Weighted clusters for the spin-1/2 XXZ model on a 1/6-depleted body-centred cubic lattice, J = (1, 1, 1, 1), Δ = −0.25

Spins 1/2 sit on an infinite body-centred cubic lattice with 1/6 of its sites removed. Its 3D cell has five sites (A1, A2, B1, B2, C), and B1(1,0,0) is B1 shifted by (1,0,0) cells. Each cell's 16 bonds form four symmetry classes:
class 1, J₁ = 1: A1–B1, A1–B1(1,0,0), A1–B1(0,−1,0), A1–B1(1,−1,0), A2–B2, A2–B2(1,0,0), A2–B2(0,−1,0), A2–B2(1,−1,0) (making sheets)
class 2, J₂ = 1: A1–C, A1–C(1,0,0), A2–C(0,0,1), A2–C(1,0,1) (making one-dimensional strands)
class 3, J₃ = 1: A1–A2, A1–A2(−1,0,0) (making chains)
class 4, J₄ = 1: B1–B2, B1–B2(−1,0,0) (making chains)
H = Σ J (SˣᵢSˣⱼ + SʸᵢSʸⱼ + Δ SᶻᵢSᶻⱼ) counts each bond once, with Δ = −0.25 and ħ = 1. Bound the ground-state energy per site, e.

Bounds are rounded outwards (lower ones down, upper ones up). Unless stated otherwise, gaps and percentages come from the printed numbers.

Let t₁, t₂, t₃, t₄ be the means of ⟨SˣSˣ + SʸSʸ⟩ over each class and z₁, z₂, z₃, z₄ those of ⟨SᶻSᶻ⟩ over each class. Then e = 1.6 t₁ + 0.8 t₂ + 0.4 t₃ + 0.4 t₄ − 0.4 z₁ − 0.2 z₂ − 0.1 z₃ − 0.1 z₄. One bond splits by its total Sᶻ, with levels −0.4375, 0.5625, −0.0625. Term by term, e ≥ −(16/5) × 0.4375 = −1.4000.

Any state bounds e from above. These repeat a unit along the given cell vectors, perhaps with commuting or disjoint gates on top, so that interval arithmetic can evaluate them on the infinite lattice.
optimized unit | repeated by | e ≤
ten unentangled spins | (1,0,0) (1,0,−2) (0,1,0) | −0.8 + 10⁻⁶
ten spins with 32 commuting gates exp(−iθSᶻSᶻ), one a bond, in local axes | (1,0,0) (1,0,−2) (0,1,0) | −0.8195
one 10-site cluster | (1,0,0) (1,0,−2) (0,1,0) | −0.8070
one 10-site cluster joined by one 4-site and two 3-site gates | (1,0,0) (1,0,−2) (0,1,0) | −0.8122

For Anderson's cluster bound, spread one cell's total couplings, 8 for t₁, 4 for t₂, 2 for t₃, 2 for t₄, −2 for z₁, −1 for z₂, −0.5 for z₃ and −0.5 for z₄, over the matching terms in a cluster, to make an operator W. Averaged over its symmetry copies, ⟨W⟩ = 5e in the ground state, so e ≥ λ/5 for its lowest eigenvalue λ. The weights can be tuned, and other terms added with weights that cancel over equivalent places, since neither changes that average. These are five of 34 clusters tried with tuned weights, each the best trade-off of bound and simplicity in its size range, except IV, picked as a weaker contrast:
I, a class-1 bond with five of its twelve neighbours: A1, B1, A1(−1,0,0), A2(−1,0,0), B2, B1(1,0,0), C
II, a square with five of its 15 neighbours: A1, B1, B2, B1(1,0,0), A1(0,1,0), A2, A2(−1,0,0), C, C(1,0,0)
III, a class-1 bond with ten of its twelve neighbours: A1, B1, A1(−1,0,0), A2(−1,0,0), B2, B1(1,0,0), C, A1(0,1,0), A2, B1(0,−1,0), B2(−1,0,0), C(1,0,0)
IV, a class-1 square with six of its 19 neighbours and two further sites: A1, B1, A1(0,1,0), B1(1,0,0), B2(1,0,0), B2(−1,0,0), A2, A2(−1,0,0), A2(0,1,0), A2(−1,1,0), C(0,0,1), C(0,1,1)
V, A1 with its eight neighbours and five further sites: A1, A2, A2(−1,0,0), C(0,0,1), C, C(1,0,0), A1(1,0,0), A1(−1,0,0), B2, B2(0,−1,0), B1, B1(1,0,0), B1(0,−1,0), B1(1,−1,0)

The table has certified lower bounds on e, with the number of free weights in brackets. The gap is from a row's best bound to the best trial state's energy, relative to that energy's magnitude, 0.8195.
cluster | sites | bonds by class | equal weights | tuned weights | added pair terms | added four-site terms | gap | seconds
I | 7 | 4+2+2+2 | −0.9183 | −0.9060 (12) | −0.9053 (16) | −0.9050 (50) | 10% | 0.4
II | 9 | 6+2+2+2 | −0.8947 | −0.8836 (4) | −0.8832 (8) | not run | 7.8% | 0.3
III | 12 | 10+3+3+3 | −0.8821 | −0.8641 (30) | −0.8628 (78) | not run | 5.3% | 16
IV | 12 | 8+4+4+2 | −0.9016 | −0.9008 (2) | −0.8949 (6) | not run | 9.2% | 1
V | 14 | 12+6+4+4 | −0.8702 | −0.8597 (10) | −0.8568 (26) | not run | 4.6% | 8
On V, tuned weights close 21% of the gap from −0.8702 and added pair terms 5.7%. The 9 sites of II beat the 12 of IV by 0.0117.

Number the sites of V from 1 to 14. Each row's terms share its weight evenly.
for | terms | equal weight | mean in a ground state of that W | tuned weight
t₁ | 1–11, 1–12, 1–13, 1–14 | 8/3 | −0.272 | 6.07
t₁ | 2–9, 2–10, 3–9, 3–10 | 8/3 | −0.281 | 0.59
t₁ | 7–12, 7–14, 8–11, 8–13 | 8/3 | −0.292 | 1.34
t₂ | 1–5, 1–6 | 4/3 | −0.276 | 2.9
t₂ | 2–4, 3–4 | 4/3 | −0.298 | 0.05
t₂ | 5–8, 6–7 | 4/3 | −0.307 | 1.05
t₃ | 1–2, 1–3 | 1 | −0.256 | 3.11
t₃ | 2–7, 3–8 | 1 | −0.259 | −1.11
t₄ | 9–11, 9–12, 10–13, 10–14 | 2 | −0.281 | 2
z₁ | 1–11, 1–12, 1–13, 1–14 | −2/3 | −0.028 | −1.37
z₁ | 2–9, 2–10, 3–9, 3–10 | −2/3 | −0.037 | 0.1
z₁ | 7–12, 7–14, 8–11, 8–13 | −2/3 | −0.049 | −0.73
z₂ | 1–5, 1–6 | −1/3 | −0.032 | −0.35
z₂ | 2–4, 3–4 | −1/3 | −0.052 | 0.18
z₂ | 5–8, 6–7 | −1/3 | −0.060 | −0.83
z₃ | 1–2, 1–3 | −0.25 | −0.017 | −1.74
z₃ | 2–7, 3–8 | −0.25 | −0.024 | 1.24
z₄ | 9–11, 9–12, 10–13, 10–14 | −0.5 | −0.039 | −0.5
Equal weights let t₁ be −0.292 on 7–12 but −0.272 on the equivalent 1–11. Tuning gives these two terms the weights 0.34 and 1.5, and both means become −0.273 in a mixture of the tuned W's lowest states. For total Sᶻ = 0, 1, 2, 3, 4, W's lowest levels are −4.2984, −4.2977, −4.2186, −4.0101, −3.6491, and no other sector goes below the least of them. With these rounded weights, interval Cholesky factorization proves W ≥ −4.2984, so e ≥ −0.8597.

That optimum still tells apart operators that the lattice makes equivalent. Added terms equalize the sets (a), (b) and (c) in turn, each the best of up to four tried, using three of the 16 further free weights.
set | added terms | mean just before its turn | weight
(a) | SˣSˣ + SʸSʸ on 1–7, 1–8 | 0.251 | −0.4
(a) | SˣSˣ + SʸSʸ on 2–3 | 0.270 | 0.4
(b) | SˣSˣ + SʸSʸ on 1–9, 1–10 | 0.252 | −0.8
(b) | SˣSˣ + SʸSʸ on 2–12, 2–14, 3–11, 3–13 | 0.264 | 0.8
(c) | SˣSˣ + SʸSʸ on 2–11, 2–13, 3–12, 3–14 | 0.272 | 0.4
(c) | SˣSˣ + SʸSʸ on 7–9, 7–10, 8–9, 8–10 | 0.257 | −0.4
The 18 earlier weights are now 3.6, 4.4, 0, 2.8, 0.3, 0.9, 3.1, −1.1, 2, 1.1, −3.2, 0.1, −0.2, −0.1, −0.7, −1.6, 1.1, −0.5. With this rounding, W ≥ −4.2891, so e ≥ −0.8579, a gain of 0.0018. With unrounded weights, the three steps bring 19.1%, 40.4% and 40.5% of the gain. The table's −0.8568 comes from a separate certificate, with all 26 free weights tuned to seven decimals.

The best lower bound is the table's entry for V with added pair terms, whose certificate isn't printed. So −0.8568 ≤ e ≤ −0.8195, which is 0.0195 to 0.0568 below the unentangled state's −0.8. Quantum Monte Carlo on 960 sites at temperature 1/40 gives an uncertified −0.8250 ± 0.0002, 85% of the way from the lower bound to the upper.
uncertified mean | optimum of cluster V | best trial state | difference × coefficient in e
t₁ | −0.2740 | −0.2590 | 0.0240
t₂ | −0.2796 | −0.2630 | 0.0133
t₃ | −0.2618 | −0.2559 | 0.0024
t₄ | −0.2810 | −0.2632 | 0.0071
z₁ | −0.0274 | −0.0152 | −0.0049
z₂ | −0.0317 | −0.0183 | −0.0027
z₃ | −0.0179 | −0.0130 | −0.0005
z₄ | −0.0326 | −0.0183 | −0.0014
The last column adds up to 0.0373, which is cluster V's gap.

Retuning cluster III, without added terms, at other values of Δ gives these bounds, beside some of its uncertified means:
Δ | e ≥ | z₁ | z₂ | z₃ | z₄
−0.85 | −0.8114 | −0.02 | −0.03 | −0.02 | −0.02
−0.65 | −0.8276 | −0.03 | −0.03 | −0.02 | −0.02
−0.45 | −0.8452 | −0.03 | −0.03 | −0.02 | −0.03
−0.05 | −0.8847 | −0.04 | −0.04 | −0.02 | −0.03
0.15 | −0.9072 | −0.04 | −0.04 | −0.02 | −0.04
0.55 | −0.9609 | −0.05 | −0.05 | −0.03 | −0.05
Used as a trial state at another Δ, the original ground state has energy e + (1.6 z₁ + 0.8 z₂ + 0.4 z₃ + 0.4 z₄)(Δ + 0.25), which can't be below that row's bound. Since e ≤ −0.8195, Δ = 0.55 gives 1.6 z₁ + 0.8 z₂ + 0.4 z₃ + 0.4 z₄ ≥ (−0.9609 + 0.8195)/0.8 ≥ −0.177 and Δ = −0.85 gives 1.6 z₁ + 0.8 z₂ + 0.4 z₃ + 0.4 z₄ ≤ (−0.8114 + 0.8195)/(−0.6) ≤ −0.013.